Delsarte–Yudin and Cohn–Woo three-point bounds for 44 particles on the sphere S⁴ with the long-range repulsion −√r

N = 44 classical particles lie on the unit sphere in ℝ⁵, and r is the chord between two. The energy E sums −√r over all 946 pairs, and E₀ is its minimum.

Bounds are rounded outwards (lower ones down, upper ones up). The percentages that pairs and triples leave or close come from the printed bounds.

With t = x·y = 1 − r²/2, a pair has f(t) = −(2 − 2t)^(1/4). The zonal polynomials of S⁴ are P₁ = t, P₂ = (5t² − 1)/4, P₃ = (7t³ − 3t)/4, P₄ = (21t⁴ − 14t² + 1)/8, P₅ = (33t⁵ − 30t³ + 5t)/8, P₆ = (429t⁶ − 495t⁴ + 135t² − 5)/64, … By the addition theorem, each structure factor S_k = 1 + (1/22) Σ_pairs P_k(t) is a sum of squares. For h = Σ c_k P_k,
E = 968 c₀ − 22 h(1) + Σ_pairs (f − h) + 22 Σ_(k≥1) c_k S_k,
so E₀ ≥ 968 c₀ − 22 h(1) if h ≤ f and c₁, c₂, … ≥ 0.

Where should h touch f? The uniform moments are ⟨t^j⟩ = 0, 1/5, 0, 3/35, 0, 1/21, … If S₁ to S_m vanished, a particle's 43 partners would have Σ t^j = 44⟨t^j⟩ − 1 = −1, 39/5, −1, 97/35, −1, 23/21, … up to j = m. Rule m, the Gauss or Radau quadrature for these sums, puts w partners at each root t of a polynomial. As f's derivatives are nonnegative, its Hermite interpolant there is an h ≤ f. Each has c_k ≥ 0, and proves E₀ ≥ 22 Σ w f. The last column is the rule's own 1 + Σ w P_(m+1)(t), which no real configuration can make negative. All entries are calculated from the unrounded t and w.
m | polynomial | t (w) | f(t) | lower bound | S_(m+1)
1 | 43t + 1 | −0.023 (43) | −1.196 | −1131.5 | −9.7
2 | (t + 1)(105t − 17) | −1 (6.85), 0.162 (36.15) | −1.414, −1.138 | −1118.07 | −10
3 | 95t² + 10t − 17 | −0.479 (20.02), 0.374 (22.98) | −1.311, −1.058 | −1112.45 | −3.3
4 | (t + 1)(119t² − 14t − 17) | −1 (1.82), −0.324 (22.68), 0.441 (18.5) | −1.414, −1.276, −1.028 | −1111.553 | −2.4
5 | 84t³ + 35t² − 26t − 5 | −0.729 (6.79), −0.169 (20.73), 0.482 (15.48) | −1.364, −1.237, −1.009 | −1111.2776 | 0.80
At m = 6 the rule needs w = −2.6 at t = −1. Rule 5 has S₇ = 3.9, S₈ = 1.1, S₉ = −1.2, S₁₀ = 1.1, S₁₁ = 1.4. Imposing S_k ≥ 0 up to k = 20 gives −1111.2572.

For an explicit h of degree 5, round the nodes to −0.7, −0.7, −0.2, −0.2, 0.5, 0.5 (doubled where h is tangent). Calculated unrounded and shown to 7 decimals, f's divided differences are
order 0: −1.3579061, −1.3579061, −1.244666, −1.244666, −1, −1
order 1: 0.1996921, 0.2264802, 0.2593054, 0.3495228, 0.5
order 2: 0.0535763, 0.0656504, 0.128882, 0.2149674
order 3: 0.0241481, 0.052693, 0.1229792
order 4: 0.0237874, 0.0585718
order 5: 0.028987
h = −1.3579061 + 0.1996921(t + 0.7) + 0.0535763(t + 0.7)² + 0.0241481(t + 0.7)²(t + 0.2) + 0.0237874(t + 0.7)²(t + 0.2)² + 0.028987(t + 0.7)²(t + 0.2)²(t − 0.5)
= −1.1893206 + 0.2962032t + 0.1096484t² + 0.072473t³ + 0.0614705t⁴ + 0.028987t⁵
= −1.162122 + 0.3341647 P₁ + 0.120503 P₂ + 0.0564713 P₃ + 0.0234173 P₄ + 0.0070272 P₅.
Here f − h = (t + 0.7)²(t + 0.2)²(t − 0.5)² f⁽⁶⁾(ξ)/720 ≥ 0, h(1) = −0.6205385 and E₀ ≥ −1111.283.

Could real particles follow rule 5? Call its shells A, B, C. The polynomials ℓ_a = Σ ℓ_ak P_k that are 1 on shell a and 0 on the others are 0.1746 − 0.461 P₁ + 1.18 P₂, 0.4153 − 0.6782 P₁ − 2.1942 P₂, 0.4101 + 1.1392 P₁ + 1.0142 P₂. Sums of their products would be uniform averages, so a pair in shell c, at t, would carry 44 Σ ℓ_ak ℓ_bk P_k(t)/n_k − ℓ_a(1)δ_bc − ℓ_b(1)δ_ac triangles with the other sides a and b, where n_k = 1, 5, 14 counts harmonics. The table uses the unrounded t and ℓ, and takes each triangle on one of its sides.
ab on c | Gram determinant | count
AA on A | −1.371 | 0.005
AB on A | −0.272 | 0.267
AC on A | 0.217 | 5.516
BB on A | 0.369 | 10.91
BC on A | 0.326 | 9.552
CC on A | −0.335 | 0.414
BB on B | 0.904 | 8.576
BC on B | 0.738 | 7.58
CC on B | 0.428 | 4.775
CC on C | 0.527 | 7.908
The count is positive, although a negative determinant forbids the triangle, for AA on A, AB on A and CC on A.

For three distinct particles x, y, z let u = x·y, v = x·z, p = y·z − uv and q = (1 − u²)(1 − v²). The zonal polynomials of the azimuths about x become Q₀ = 1, Q₁ = p, Q₂ = (4p² − q)/3, Q₃ = 2p³ − pq, Q₄ = (16p⁴ − 12p²q + q²)/5, Q₅ = (16p⁵ − 16p³q + 3pq²)/3, … Averaged over triples, M_k[i, j] = 42⟨u^i v^j Q_k⟩ + ⟨u^(i+j) (1 − u²)^k⟩ is positive semidefinite, by the same addition theorem, and the Gram determinant requires q ≥ p². A semidefinite program adds this up to total degree D, and interval arithmetic verifies its bound.
D | moments | nearest shells t (w) with w > 0.06, uncertified | lower bound | seconds
10 | 66 | −0.78 (4.7), −0.41 (7.6), −0.1 (15.8), 0.49 (14.9) | no gain | 0.8
12 | 101 | −0.77 (4.9), −0.39 (7.9), −0.09 (15.2), 0.09 (0.1), 0.49 (14.8) | −1111.2569 | 2.6
14 | 146 | …, −0.48 (1.9), −0.34 (7.4), −0.08 (13.8), 0.31 (0.6), 0.49 (14.5) | −1111.2535 | 3.9
16 | 203 | …, −0.37 (8), −0.14 (10.2), 0.01 (5.2), 0.33 (0.4), 0.49 (14.3) | −1111.2482 | 12
At D = 16 the partners aren't all resolved into sharp shells. Each t is a group's mean, and the rms spread about the means is 0.02.

The best of 1000 numerical descents has, numerically, 16 kinds of site, with t from −0.919 to 0.641. Its verified energy gives −1111.2482 ≤ E₀ ≤ −1111.1983. Random positions average −1097.72, so the correlation energy (the amount that the upper bound saves) is 13.48. Pairs alone leave 0.44% of the correlation energy. Triples close 0% of that at D = 10, 0.5% at D = 12, 6.3% at D = 14 and 15.3% at D = 16, leaving 0.37%.

At D = 16 the gain over pairs (uncertified) falls to 94% without q ≥ p², 94% without M₀, 18% without M₁, 23% without M₂, 18% without M₃, 71% without M₄ and 46% without M₅. These tests don't cover the other constraints. S₁ to S₉ are 0, 0, 0, 0.0024, 0, 1.2, 3.1, 0.88, 0.14 in the relaxed optimum (where 0 means under 10⁻⁴) and 3.6×10⁻¹¹, 1.7×10⁻⁵, 0.00057, 0.014, 0.036, 1.5, 2.7, 0.73, 0.35 in the trial. On the trial, the certificate's slack comes from penalized triangles (23%), M₅ (20%), M₂ (17%), M₃ (15%), M₄ (14%) and smaller terms (11%). No pair's slack can exceed the gap, so interval bounds on it show that a ground state has every r ≥ 0.22.